When does a Dirac level dive? Critical couplings of the softened Coulomb field 1/√(r² + 16)

In the continuum in three dimensions (ħ = c = 1, unit mass), the radial Dirac equations are G′ + κG/r = (1 + E − V)F and F′ − κF/r = (1 − E + V)G. Here V = −ζf, with f = 1/√(r² + 16). For κ = −1, 1 and −2, bound the ζ at which the lowest level reaches the lower continuum, E = −1. Errors are relative to that ζ.

Bounds are rounded outwards (lower ones down, upper ones up). Errors come from the printed numbers.

At E = −1, eliminating F leaves the form ∫[(G′ + κG/r)²/(ζf) + (2 − ζf)G²] dr, which is positive until the level dives. Completing the square with any y(r) gives ζ ≥ inf L, where L = (2 + y′ − 2κy/r)/((1 + y²)f). Setting the form to zero for a trial G, with averages in G², gives ζ ≤ (1 + √(1 + PK))/P, with P = ⟨f⟩ and K = ⟨(G′/G + κ/r)²/f⟩. From a simple start, and with coefficients from convex optimization, each step adds the term that does best and can be rounded and proved in interval arithmetic, with near ties going to the shorter formula. A few of the others, picked by rank, are compared with it, using unrounded and uncertified optima. The tables give L at a few radii, the lower bound's error, and the time to round and prove it. Errors are measured from the middle of a validated node count's interval.

Take κ = −1.
1. With y = 0.3, L = (2 + 0.6/r)/(1.09f) ≥ 9.38, tightest at r ≈ 1.7.
2. Adding r/√(25 + r²) removes 92% of the error. That gain would be 98% as large with ln(1 + 0.2r) and 41% with r/(1 + r). The constant drops out. With y = 0.86r/√(25 + r²), y′ + 2y/r = 0.86(75 + 2r²)/(25 + r²)^(3/2) and L ≥ 9.971, tightest at r ≈ 2.0.
3. Adding r/(25 + r²) removes 90% of the error. That gain would be 59% as large with r/√(4 + r²) and under 1% with a constant. With y = 1.37r/√(25 + r²) − 2.641r/(25 + r²), y′ + 2y/r = 1.37(75 + 2r²)/(25 + r²)^(3/2) − 2.641(75 + r²)/(25 + r²)² and L ≥ 10.0198, tightest at r ≈ 0 and 2.5.
4. Adding r/√(4 + r²) removes 67% of the error. That gain would be 93% as large with r/(4 + r²) and 49% with 1/(5 + r). With y = 1.47r/√(25 + r²) − 3.4r/(25 + r²) + 0.0223r/√(4 + r²), y′ + 2y/r = 1.47(75 + 2r²)/(25 + r²)^(3/2) − 3.4(75 + r²)/(25 + r²)² + 0.0446(6 + r²)/(4 + r²)^(3/2) and L ≥ 10.0235, tightest at r ≈ 1.4 and 3.1.
A node count gives 10.02535 < ζ < 10.02536.
step | L(0.4) | L(1) | L(1.8) | L(2.8) | L(4) | error | time
1 | 12.91 | 9.83 | 9.39 | 9.92 | 11.16 | 6.4% | 6 ms
2 | 10.056 | 10.021 | 9.974 | 10.019 | 10.318 | 0.54% | 20 ms
3 | 10.0209 | 10.0229 | 10.0225 | 10.0206 | 10.0630 | 0.055% | 60 ms
4 | 10.0283 | 10.0243 | 10.0242 | 10.0240 | 10.0328 | 0.019% | 0.1 s
G = r e^(−0.74r) has P ≈ 0.221035 and K = ⟨0.74²/f⟩ ≈ 2.51461, so ζ ≤ 10.17 (1.4%). G = r e^(−0.17r²) has P ≈ 0.223563 and K = ⟨(0.34r)²/f⟩ ≈ 2.45331, so ζ ≤ 10.040 (0.15%).

Take κ = 1.
1. With y = −0.3, L = (2 + 0.6/r)/(1.09f) ≥ 9.3, tightest at r ≈ 1.7.
2. Adding 1/√r removes 96% of the error. That gain would be 97% as large with 1/(0.5 + r). With y = 1.27 − 2.19/√r, y′ − 2y/r = −2.54/r + 5.475/r^(3/2) and L ≥ 11.02, tightest at r ≈ 0.99 and 2.7.
3. Adding r/(0.5 + r) removes 63% of the error. That gain would be 88% as large with r/(0.25 + r²). With y = 9 − 5.33/√r − 6.882r/(0.5 + r), y′ − 2y/r = −18/r + 13.325/r^(3/2) + 13.764(1 + 4r)/(1 + 2r)² and L ≥ 11.07, tightest at r ≈ 1.4 and 3.3.
A node count gives 11.0997 < ζ < 11.0998.
step | L(0.5) | L(1.4) | L(2.2) | L(3.3) | L(5) | error | time
1 | 11.8 | 9.4 | 9.5 | 10.4 | 12.5 | 16% | 6 ms
2 | 11.527 | 11.062 | 11.048 | 11.070 | 11.701 | 0.72% | 60 ms
3 | 11.491 | 11.071 | 11.090 | 11.071 | 11.227 | 0.27% | 0.1 s
G = r² e^(−0.95r) has P ≈ 0.208509 and K = ⟨(3/r − 0.95)²/f⟩ ≈ 3.77906, so ζ ≤ 11.21 (0.99%). G = r³ e^(−1.4r) has P ≈ 0.211498 and K = ⟨(4/r − 1.4)²/f⟩ ≈ 3.88608, so ζ ≤ 11.111 (0.10%).

Take κ = −2.
1. With y = 0.4, L = (2 + 1.6/r)/(1.16f) ≥ 10.72, tightest at r ≈ 2.3.
2. Adding r/√(100 + r²) removes 98% of the error. That gain would be 97% as large with r/(100 + r²). With y = 0.013 + 1.586r/√(100 + r²), y′ + 4y/r = 0.052/r + 6.344(125 + r²)/(100 + r²)^(3/2) and L ≥ 11.3223, tightest at r ≈ 1.9.
3. Adding r/(25 + r²) removes 83% of the error. That gain would be 99% as large with r e^(−0.1r). With y = 0.0014 + 1.53r/√(100 + r²) + 0.31r/(25 + r²), y′ + 4y/r = 0.0056/r + 6.12(125 + r²)/(100 + r²)^(3/2) + 0.31(125 + 3r²)/(25 + r²)² and L ≥ 11.33, tightest at r ≈ 1.5 and 3.4.
A node count gives 11.33160 < ζ < 11.33161.
step | L(0.8) | L(1.6) | L(2.4) | L(3.4) | L(5) | error | time
1 | 14.07 | 11.14 | 10.72 | 11.18 | 12.81 | 5.4% | 8 ms
2 | 11.4218 | 11.3260 | 11.3259 | 11.3333 | 11.3248 | 0.082% | 60 ms
3 | 11.3370 | 11.3302 | 11.3310 | 11.3301 | 11.3495 | 0.014% | 0.1 s
G = r² e^(−0.95r) has P ≈ 0.208509 and K = ⟨0.95²/f⟩ ≈ 4.40458, so ζ ≤ 11.44 (0.96%). G = r³ e^(−1.4r) has P ≈ 0.211498 and K = ⟨(1/r − 1.4)²/f⟩ ≈ 4.52057, so ζ ≤ 11.3411 (0.084%).

The local and trial bounds alone prove that κ = −1 dives before κ = 1, and prove that κ = 1 dives before κ = −2.